A quantum dot of 21 unit cubes in three layers

Layer 1:
· A · ·
B C D ·
· E F ·

Layer 2:
· G · ·
H I J K
L M N O

Layer 3:
· P · ·
· Q R S
· T U ·

Layers are stacked along z, with x to the right and y up the page. Bound the lowest eigenvalue λ of the continuum −∇² in the union of A to U, with ψ = 0 on its surface. Then bound the probabilities of some well-occupied cubes.

Bounds, including those on probabilities, are rounded outwards (lower ones down, upper ones up). Gaps and the probabilities' ranges come from the printed bounds.

Enlarging the dot lowers λ, so the enclosing 4×3×3 box gives λ ≥ π²(1/16 + 1/9 + 1/9) ≥ 2.810. The ball of the same volume 21, with a radius just under 1.7115, lies lower too (Faber–Krahn), so λ ≥ π²/1.7115² ≥ 3.369. Along a wall-to-wall chord of length ℓ, the kinetic energy is at least π²/ℓ² per unit probability. Summed over the axis-parallel chords through a point, 1/ℓ² is 1/16 + 1/9 + 1/9 = 41/144 in I and M; 1/9 + 1/9 + 1/9 = 1/3 in C and Q; 1/16 + 1/9 + 1/4 = 61/144 in J and N; 1/9 + 1/9 + 1/4 = 17/36 in D, E, R and T; 1/16 + 1/4 + 1/4 = 9/16 in H and K; 1/9 + 1/4 + 1/4 = 11/18 in F and U; and no less in A, B, G, L, O, P and S. So λ ≥ 41π²/144 ≥ 2.810.

A plane section, which costs at least its own lowest level (certified separately), can replace two of the chords. Each cube then pays for its section and for the chord normal to it.

normal | sections and their lower bounds | a cheapest cube | λ ≥
x | ACEGIMPQT 2.19; DFJNRU 3.56; BHL, KOS 9.58 | I: 2.19 + π²/16 | 2.80
y | BCDHIJKQRS 2.31; EFLMNOTU 3.02; AGP 10.96 | C: 2.31 + π²/9 | 3.40
z | GHIJKLMNO 2.88; ABCDEF 4.31; PQRSTU 4.47 | G: 2.88 + π²/9 | 3.97

The inscribed 2×2×3 box CDEFIJMNQRTU gives λ ≤ 11π²/18 ≤ 6.032. A better trial state mixes the normalized ground states of four boxes, each extended by zero: u₁ on CDEFIJMNQRTU (2×2×3, level 6.032), u₂ on ACEGIMPQT (1×3×3, level 12.07), u₃ on HIJKLMNO (4×2×1, level 12.96) and u₄ on BCDHIJ (3×1×2, level 13.44). Where they overlap, (∫uᵢuⱼ, ∫∇uᵢ·∇uⱼ) is (0.486, 2.27) for u₁u₂; (0.607, 2.55) for u₁u₃; (0.394, 1.84) for u₁u₄; (0.336, 0.946) for u₂u₃; (0.415, 1.37) for u₂u₄; (0.321, 1.79) for u₃u₄. These are rounded to the safe side, and ψ = 10u₁ + u₂ + 2u₃ + u₄ has ∫ψ² ≥ 151.338 and ∫|∇ψ|² ≤ 878.434, so λ ≤ 5.805.

Hersch's method gives each shared face its own number p, and adds p∫ψ² over that face to the energy on one side and −p∫ψ² on the other, which changes nothing in total. Each cube then separates into intervals with these Robin coefficients at their ends (∞ at walls), and λ is at least the lowest cube's level. The table gives each interval's two coefficients and its ground state, with rounded constants and coordinates measured within the cube, and adds up the exact levels, each rounded down.

cube | x ends: ground state | y | z | level ≥
A | (∞, ∞): sin(πx) | (−2.5, ∞): sinh(2.46(1−y)) | (∞, −0.5): sin(1.17z) | 9.86 − 6.08 + 1.35 = 5.13
B | (∞, −2.1): sinh(2.03x) | (∞, ∞): sin(πy) | (∞, −1.3): sinh(0.978z) | −4.12 + 9.86 − 0.96 = 4.78
C | (2.1, 0.4): sin(1.31x + 0.56) | (0.4, 2.5): sin(1.36(1−y) + 0.50) | (∞, −0.6): sin(1.05z) | 1.71 + 1.84 + 1.10 = 4.65
D | (−0.4, ∞): sin(1.26(1−x)) | (0.1, ∞): sin(1.63(1−y)) | (∞, −0.8): sin(0.759z) | 1.59 + 2.66 + 0.57 = 4.82
E | (∞, 0.1): sin(1.63x) | (∞, −0.4): sin(1.26y) | (∞, −0.8): sin(0.759z) | 2.66 + 1.59 + 0.57 = 4.82
F | (−0.1, ∞): sin(1.50(1−x)) | (∞, −0.1): sin(1.50y) | (∞, −0.9): sin(0.542z) | 2.26 + 2.26 + 0.29 = 4.81
G | (∞, ∞): sin(πx) | (−2.5, ∞): sinh(2.46(1−y)) | (0.5, 0.8): cos(1.08z − 0.44) | 9.86 − 6.08 + 1.15 = 4.93
H | (∞, −2): sinh(1.92x) | (1, ∞): sin(2.03(1−y)) | (1.3, ∞): sin(2.12(1−z)) | −3.67 + 4.11 + 4.49 = 4.93
I | (2, 0.4): sin(1.30x + 0.57) | (0.3, 2.5): sin(1.31(1−y) + 0.48) | (0.6, 0.9): cos(1.15z − 0.48) | 1.67 + 1.72 + 1.31 = 4.70
J | (−0.4, 1.9): sin(0.698(1−x) + 0.35) | (0.2, ∞): sin(1.69(1−y)) | (0.8, 0.7): cos(1.15z − 0.61) | 0.48 + 2.85 + 1.32 = 4.65
K | (−1.9, ∞): sinh(1.80(1−x)) | (0.6, ∞): sin(1.88(1−y)) | (∞, 1.4): sin(2.15z) | −3.24 + 3.53 + 4.61 = 4.90
L | (∞, −2.3): sinh(2.25x) | (∞, −1): y | (∞, ∞): sin(πz) | −5.06 + 9.86 = 4.80
M | (2.3, 0.1): sin(1.18x + 0.47) | (∞, −0.3): sin(1.35y) | (0.8, 0.9): cos(1.22z − 0.58) | 1.39 + 1.82 + 1.48 = 4.69
N | (−0.1, 2.5): sin(1.07(1−x) + 0.41) | (∞, −0.2): sin(1.43y) | (0.9, 0.8): cos(1.22z − 0.64) | 1.15 + 2.05 + 1.48 = 4.68
O | (−2.5, ∞): sinh(2.46(1−x)) | (∞, −0.6): sin(1.05y) | (∞, ∞): sin(πz) | −6.08 + 1.10 + 9.86 = 4.88
P | (∞, ∞): sin(πx) | (−2.4, ∞): sinh(2.36(1−y)) | (−0.8, ∞): sin(0.759(1−z)) | 9.86 − 5.56 + 0.57 = 4.87
Q | (∞, 0.3): sin(1.74x) | (0.1, 2.4): sin(1.19(1−y) + 0.46) | (−0.9, ∞): sin(0.542(1−z)) | 3.03 + 1.42 + 0.29 = 4.74
R | (−0.3, 2): sin(0.831(1−x) + 0.39) | (0.4, ∞): sin(1.79(1−y)) | (−0.7, ∞): sin(0.921(1−z)) | 0.68 + 3.20 + 0.84 = 4.72
S | (−2, ∞): sinh(1.92(1−x)) | (∞, ∞): sin(πy) | (−1.4, ∞): sinh(1.14(1−z)) | −3.67 + 9.86 − 1.31 = 4.88
T | (∞, −0.1): sin(1.50x) | (∞, −0.1): sin(1.50y) | (−0.9, ∞): sin(0.542(1−z)) | 2.26 + 2.26 + 0.29 = 4.81
U | (0.1, ∞): sin(1.63(1−x)) | (∞, −0.4): sin(1.26y) | (−0.8, ∞): sin(0.759(1−z)) | 2.66 + 1.59 + 0.57 = 4.82

Hence λ ≥ 4.65, set by C and J, which beats the planes' 3.97. Subdividing tightens this. Each row below uses the optimal p on its grid for the lower bound, and Rayleigh–Ritz with piecewise triquadratic functions for the upper one. Graded parts grow as 1:3:5 from both ends.

parts per side | numbers p | functions | lower | upper | gap/upper | time
1 | 35 | 75 | 4.73 | 5.19 | 8.9% | 8 ms
2 equal | 392 | 935 | 4.83 | 5.12 | 5.7% | 50 ms
4 equal | 3584 | 9039 | 4.95 | 5.10 | 2.9% | 1.2 s
4 graded | 3584 | 9039 | 4.988 | 5.081 | 1.8% | 1.5 s
6 graded | 12600 | 32375 | 5.027 | 5.076 | 0.97% | 20 s

Add a potential ±v where the ground state has probability P. As a trial state it gives λ(±v) ≤ λ ± vP, so with λ ≤ 5.076, Hersch's lower bounds on λ(+v) and λ(−v) confine P.

place | v | λ(+v) ≥ | λ(−v) ≥ | proved range of P | best trial state
I | 2 | 5.347 | 4.511 | 13.5% to 28.3% | 20.4%
J | 2 | 5.248 | 4.646 | 8.6% to 21.5% | 15.0%
M | 2 | 5.226 | 4.677 | 7.5% to 20.0% | 13.8%